A quantum dot of 18 unit cubes in three layers

Layer 1:
· · · · ·
· · · · ·
A B · · ·

Layer 2:
· · · · ·
C D E F ·
G H I J K

Layer 3:
· L · · ·
· M N O ·
· P Q R ·

Layers are stacked along z, with x to the right and y up the page. Bound the lowest eigenvalue λ of the continuum −∇² in the union of A to R, with ψ = 0 on its surface. Which shared faces matter most to the lower bound?

Bounds are rounded outwards (lower ones down, upper ones up). Gaps and losses come from the printed bounds.

Enlarging the dot lowers λ, so the enclosing 5×3×3 box gives λ ≥ π²(1/25 + 1/9 + 1/9) ≥ 2.588. The ball of the same volume 18, with a radius just under 1.6258, lies lower too (Faber–Krahn), so λ ≥ π²/1.6258² ≥ 3.733. Along a wall-to-wall chord of length ℓ, the kinetic energy is at least π²/ℓ² per unit probability. Summed over the axis-parallel chords through a point, 1/ℓ² is 1/9 + 1/9 + 1/9 = 1/3 in P; 1/25 + 1/9 + 1/4 = 361/900 in H; 1/9 + 1/9 + 1/4 = 17/36 in M; 1/25 + 1/4 + 1/4 = 27/50 in G, I and J; 1/16 + 1/4 + 1/4 = 9/16 in D, E and F; 1/9 + 1/4 + 1/4 = 11/18 in N, O, Q and R; and no less in A, B, C, K and L. So λ ≥ π²/3 ≥ 3.289.

A plane section, which costs at least its own lowest level (certified separately), can replace two of the chords. Each cube then pays for its section and for the chord normal to it.

normal | sections and their lower bounds | a cheapest cube | λ ≥
x | BDHLMP 4.48; EINQ, FJOR 4.93; ACG 9.58; K 19.73 | H: 4.48 + π²/25 | 4.87
y | ABGHIJKPQR 3.13; CDEFMNO 3.49; L 19.73 | P: 3.13 + π²/9 | 4.22
z | CDEFGHIJK 3.05; LMNOPQR 3.47; AB 12.33 | H: 3.05 + π²/9 | 4.14

The inscribed 3×2×2 box DEFHIJMNOPQR gives λ ≤ 11π²/18 ≤ 6.032. A better trial state mixes the normalized ground states of four boxes, each extended by zero: u₁ on DEFHIJMNOPQR (3×2×2, level 6.032), u₂ on CDEFGHIJ (4×2×1, level 12.96), u₃ on ABGH (2×1×2, level 14.81) and u₄ on LMP (1×3×1, level 20.84). Where they overlap, (∫uᵢuⱼ, ∫∇uᵢ·∇uⱼ) is (0.534, 2.97) for u₁u₂; (0.0356, −0.124) for u₁u₃; (0.174, 0.812) for u₁u₄; (0.216, 1.21) for u₂u₃. These are rounded to the safe side, and ψ = 50u₁ + 2u₂ + 2u₃ + u₄ has ∫ψ² ≥ 2642.048 and ∫|∇ψ|² ≤ 15872, so λ ≤ 6.008.

Hersch's method gives each shared face its own number p, and adds p∫ψ² over that face to the energy on one side and −p∫ψ² on the other, which changes nothing in total. Each cube then separates into intervals with these Robin coefficients at their ends (∞ at walls), and λ is at least the lowest cube's level. The table gives each interval's two coefficients and its ground state, with rounded constants and coordinates measured within the cube, and adds up the exact levels, each rounded down.

cube | x ends: ground state | y | z | level ≥
A | (∞, −1.18): sinh(0.748x) | (∞, ∞): sin(πy) | (∞, −1.98): sinh(1.89z) | −0.56 + 9.86 − 3.58 = 5.72
B | (1.18, ∞): sin(2.09(1−x)) | (∞, ∞): sin(πy) | (∞, −2.93): sinh(2.91z) | 4.34 + 9.86 − 8.49 = 5.71
C | (∞, −2.29): sinh(2.24x) | (−0.69, ∞): sin(0.935(1−y)) | (∞, ∞): sin(πz) | −5.02 + 0.87 + 9.86 = 5.71
D | (2.29, −0.26): sin(0.914x + 0.38) | (−0.22, ∞): sin(1.42(1−y)) | (∞, 0.22): sin(1.70z) | 0.83 + 2.00 + 2.88 = 5.71
E | (0.26, 0.65): cos(0.904x − 0.28) | (−0.01, ∞): sin(1.56(1−y)) | (∞, 0): sin(πz/2) | 0.81 + 2.44 + 2.46 = 5.71
F | (−0.65, ∞): sin(0.990(1−x)) | (−0.13, ∞): sin(1.48(1−y)) | (∞, 0.04): sin(1.60z) | 0.97 + 2.20 + 2.54 = 5.71
G | (∞, −1.88): sinh(1.78x) | (∞, 0.69): sin(1.92y) | (1.98, ∞): sin(2.28(1−z)) | −3.16 + 3.67 + 5.22 = 5.73
H | (1.88, −0.14): sin(0.955x + 0.47) | (∞, 0.22): sin(1.70y) | (2.93, 0.37): sin(1.39z + 0.44) | 0.91 + 2.88 + 1.92 = 5.71
I | (0.14, 0.66): cos(0.835x − 0.17) | (∞, 0.01): sin(1.58y) | (∞, 0.04): sin(1.60z) | 0.69 + 2.48 + 2.54 = 5.71
J | (−0.66, 3.74): sin(0.547(1−x) + 0.15) | (∞, 0.13): sin(1.65y) | (∞, 0.13): sin(1.65z) | 0.29 + 2.72 + 2.72 = 5.73
K | (−3.74, ∞): sinh(3.74(1−x)) | (∞, ∞): sin(πy) | (∞, ∞): sin(πz) | −13.96 + 9.86 + 9.86 = 5.76
L | (∞, ∞): sin(πx) | (−3.74, ∞): sinh(3.74(1−y)) | (∞, ∞): sin(πz) | 9.86 − 13.96 + 9.86 = 5.76
M | (∞, −0.17): sin(1.45x) | (0.03, 3.74): sin(1.27(1−y) + 0.33) | (−0.22, ∞): sin(1.42(1−z)) | 2.11 + 1.60 + 2.00 = 5.71
N | (0.17, 0.66): cos(0.854x − 0.20) | (0.03, ∞): sin(1.59(1−y)) | (0, ∞): cos(πz/2) | 0.72 + 2.52 + 2.46 = 5.70
O | (−0.66, ∞): sin(0.976(1−x)) | (−0.04, ∞): sin(1.54(1−y)) | (−0.04, ∞): sin(1.54(1−z)) | 0.95 + 2.38 + 2.38 = 5.71
P | (∞, −0.38): sin(1.28x) | (∞, −0.03): sin(1.55y) | (−0.37, ∞): sin(1.29(1−z)) | 1.64 + 2.40 + 1.66 = 5.70
Q | (0.38, 0.65): cos(0.967x − 0.37) | (∞, −0.03): sin(1.55y) | (−0.04, ∞): sin(1.54(1−z)) | 0.93 + 2.40 + 2.38 = 5.71
R | (−0.65, ∞): sin(0.990(1−x)) | (∞, 0.04): sin(1.60y) | (−0.13, ∞): sin(1.48(1−z)) | 0.97 + 2.54 + 2.20 = 5.71

Hence λ ≥ 5.70, set by N and P, which beats the planes' 4.87. Subdividing tightens this. Each row below uses the optimal p on its grid for the lower bound, and Rayleigh–Ritz with piecewise triquadratic functions for the upper one. Graded parts grow as 1:3:5 from both ends.

parts per side | numbers p | functions | lower | upper | gap/upper | time
1 | 28 | 61 | 5.72 | 5.95 | 3.9% | 10 ms
2 equal | 328 | 779 | 5.795 | 5.894 | 1.7% | 70 ms
4 equal | 3040 | 7639 | 5.838 | 5.883 | 0.76% | 1.1 s
4 graded | 3040 | 7639 | 5.849 | 5.880 | 0.53% | 1.1 s
6 graded | 10728 | 27491 | 5.862 | 5.878 | 0.27% | 11 s

The undivided cubes give 5.729 with optimal p. Here one face at a time is held at p = 0, a plain Neumann cut, and the others are re-optimized.

face | size of its best p | λ ≥ | loss
B–H | 2.93 | 5.539 | 0.190
L–M | 3.75 | 5.599 | 0.130
G–H | 1.89 | 5.623 | 0.106
C–D | 2.29 | 5.636 | 0.093
J–K | 3.75 | 5.671 | 0.058
Q–R | 0.66 | 5.689 | 0.040
I–J | 0.66 | 5.690 | 0.039
E–F | 0.65 | 5.690 | 0.039
N–O | 0.65 | 5.691 | 0.038
A–G | 1.98 | 5.707 | 0.022
P–Q | 0.38 | 5.711 | 0.018
H–P | 0.37 | 5.712 | 0.017
D–H | 0.22 | 5.719 | 0.010
D–E | 0.26 | 5.719 | 0.010

No other face costs more than the last row.